Exactly solvable pieces for the mixed-spin (2, 1/2) Heisenberg model on the Union Jack lattice, J = (1, 1/3)

Spins 2 (A sites) and 1/2 (B sites) sit on the infinite Union Jack lattice (the dual of the tiling 4.8²). Its 2D cell has two sites (A, B), and A(1,0) is A shifted by (1,0) cells. Each cell's six bonds form two symmetry classes:
class 1, J₁ = 1: A–A(1,0), A–A(0,1) (making a connected net)
class 2, J₂ = 1/3: A–B, A–B(1,0), A–B(0,−1), A–B(1,−1) (making a connected net)
H = Σ J Sᵢ·Sⱼ counts each bond once, with ħ = 1. Bound the ground-state energy per site, e.

Decimal bounds are rounded outwards (lower ones down, upper ones up). Gaps and percentages come from the printed numbers.

Let cₖ be the mean of ⟨S·S⟩ over class k. The classes have 1 and 2 bonds per site, so e = c₁ + (2/3)c₂. An operator inequality on a small piece, averaged over its symmetry copies, constrains c₁ and c₂ in any state. Minimizing e under such constraints gives a lower bound. A piece's sites are numbered as listed, and a sum of spins shares its letter with its quantum number.

Single bonds allow −6 ≤ c₁ ≤ 4 for spins 2 and 2 and −3/2 ≤ c₂ ≤ 1 for spins 1/2 and 2, so e ≥ −7, with the optimum c = (−6, −3/2).

Stars.
(a) On the four-arm star {A, A(1,0), A(−1,0), A(0,1), A(0,−1)}, K = S₂+S₃+S₄+S₅ and T = S₁+K give S₁·K = (1/2)T(T+1) − (1/2)K(K+1) − 3, with minimum −18 at (K, T) = (8, 6) (next −16 at (7, 5), then −14 at (6, 4)). Its four bonds of class 1 give 4c₁ ≥ −18, which the last optimum's −24 violates.
(b) On the eight-arm star {A, B, B(1,0), B(0,−1), B(1,−1), A(1,0), A(−1,0), A(0,1), A(0,−1)}, K = S₂+…+S₉ and T = S₁+K give S₁·K = (1/2)T(T+1) − (1/2)K(K+1) − 3, with minimum −22 at (K, T) = (10, 8) (next −20 at (9, 7), then −18 at (8, 6)). Its bonds 1–6, 1–7, 1–8, 1–9 (class 1) and 1–2, 1–3, 1–4, 1–5 (class 2) give 4c₁ + 4c₂ ≥ −22, which the last optimum's −30 violates.
By (a) and (b), e = (1/12)(4c₁) + (1/6)(4c₁ + 4c₂) ≥ −3/2 − 11/3 = −31/6, now at c = (−9/2, −1).

Simplices.
(c) On the triangle {B, A, A(0,1)}, T = S₁+S₂+S₃ gives S₁·S₂ + S₁·S₃ + S₂·S₃ = (1/2)T(T+1) − 51/8, with minimum −6 at T = 1/2 (next −9/2 at 3/2, then −2 at 5/2). Its bonds 2–3 (class 1) and 1–2, 1–3 (class 2) give c₁ + 2c₂ ≥ −6, which the last optimum's −13/2 violates.
By (a) and (c), e = (1/6)(4c₁) + (1/3)(c₁ + 2c₂) ≥ −3 − 2 = −5, now at c = (−9/2, −3/4).

Complete multipartite pieces.
(d) On the square pyramid {B, A, A(−1,1), A(−1,0), A(0,1)}, K = S₂+S₃, L = S₄+S₅ and T = S₁+K+L give S₁·K + S₁·L + K·L = (1/2)T(T+1) − (1/2)L(L+1) − (1/2)K(K+1) − 3/8, with minimum −20 at (K, L, T) = (4, 4, 1/2) (next −37/2 at (4, 4, 3/2)). Its bonds 2–4, 2–5, 3–4, 3–5 (class 1) and 1–2, 1–3, 1–4, 1–5 (class 2) give 4c₁ + 4c₂ ≥ −20, which the last optimum's −21 violates.
By (a) and (d), e = (1/12)(4c₁) + (1/6)(4c₁ + 4c₂) ≥ −3/2 − 10/3 = −29/6, now at c = (−9/2, −1/2).

Pieces with weighted inner bonds.
(e) On the four-triangle windmill {A, B, A(−1,0), B(1,0), A(0,1), B(0,−1), A(0,−1), B(1,−1), A(1,0)}, K = S₂+S₃, L = S₄+S₅, M = S₆+S₇, N = S₈+S₉, P = K+L+M+N and T = S₁+P give 5S₁·P + 4S₈·S₉ + 4S₆·S₇ + 4S₄·S₅ + 4S₂·S₃ = (5/2)T(T+1) − (5/2)P(P+1) + 2N(N+1) + 2M(M+1) + 2L(L+1) + 2K(K+1) − 69, with minimum −94 at (K, L, M, N, P, T) = (3/2, 3/2, 3/2, 3/2, 6, 4), (3/2, 3/2, 3/2, 5/2, 7, 5), (3/2, 3/2, 5/2, 5/2, 8, 6), (3/2, 5/2, 5/2, 5/2, 9, 7) and (5/2, 5/2, 5/2, 5/2, 10, 8) (next −84), up to swapping like groups of sites. Its four class-1 and eight class-2 bonds, counted with their weights, give 20c₁ + 36c₂ ≥ −94, which the last optimum's −108 violates.
By (a) and (e), e = (17/108)(4c₁) + (1/54)(20c₁ + 36c₂) ≥ −17/6 − 47/27 = −247/54, now at c = (−9/2, −1/9).

Trial states give upper bounds.
Put the whole cell up, reversing with each step along the first or second axis. Then 2 of 2 and 2 of 4 bonds are antiparallel, so c = (−4, 0) and e ≤ −4.
On each antiparallel bond, with i up and j down, now apply exp(−2iθ SˣᵢSʸⱼ), and write s = sin θ, u = cos θ. These gates commute, and a partner of spin S shortens a site's mean spin by u^(2S). Summing 2S over a site's partners gives m = 18 (A) and 8 (B). With g = uᵐ⁻¹, a gated bond's ⟨S·S⟩ is multiplied by gᵢgⱼ + s(gᵢ + gⱼ), and any other's by u^(2S) for each partner that its ends don't share:
  c₁ = −4u³⁴ − 8su¹⁷
  c₂ = (1/2)u¹⁰ − (1/2)u²⁴ − (1/2)su⁷ − (1/2)su¹⁷
At s = 0.06, c ≈ (−4.2276, −0.0465) and e ≤ −4.2586.

Each row keeps the pieces above it, except in the last column. Gaps run from the exact fractions above to the −4.2586 of the gated state, relative to its magnitude.
pieces added | inequalities kept for these pieces (the strongest for each left side) | e ≥ | gap | e ≥ from these and single bonds
single bonds | 4 | −7.0000 | 64% | −7.0000
stars | 7 | −5.1667 | 21% | −5.1667
simplices | 1 | −5.0000 | 17% | −6.0000
complete multipartite pieces | 4 | −4.8334 | 13% | −5.0000
pieces with weighted inner bonds | 49 | −4.5741 | 7.4% | −4.7036
The last column also rests on:
  4c₁ ≥ −20, from equal weights on the square {A, A(1,1), A(1,0), A(0,1)} (opposite corners first)
  27c₁ + 17c₂ ≥ −127, from weights 9 (1–2, 1–3, 1–4, 1–5) and 4 (3–4, 3–5) on the 5-site piece {A, A(1,0), B, A(−1,0), A(0,1)}
  for simplices, e = (2/3)c₁ + (1/3)(c₁ + 2c₂) ≥ −4 − 2 = −6
  for complete multipartite pieces, e = (1/12)(4c₁) + (1/6)(4c₁ + 4c₂) ≥ −5/3 − 10/3 = −5
  for pieces with weighted inner bonds, e = (17/474)(27c₁ + 17c₂) + (1/632)(20c₁ + 36c₂) ≥ −2159/474 − 47/316 = −4459/948
Of the inequalities kept in all rows together, 54 aren't printed above, as no bound in the table needs them.

So −4.5741 ≤ e ≤ −4.2586. The gated state leaves slack 1.0896 in (a) and 7.7740 in (e). Multiplied by 17/108 and 1/54, that is 54% and 46% of the gap of 0.3155. With e ≤ −4.2586, single bonds and the lettered inequalities force −4.500 ≤ c₁ ≤ −3.998; −0.390 ≤ c₂ ≤ 0.363.

Varying J₂ alone also uses:
  4c₁ + 24c₂ ≥ −26, from weights 6 (1–2, 1–3, 1–4, 1–5) and 1 (2–4, 2–5, 3–4, 3–5) on the square pyramid {B, A, A(−1,1), A(−1,0), A(0,1)}
The bound is then a broken line:
J₂ | optimal c | e ≥
0 to 9/10 | (−9/2, −1/9) | −9/2 − (2/9)J₂
9/10 to 2 | (−55/14, −3/7) | −55/14 − (6/7)J₂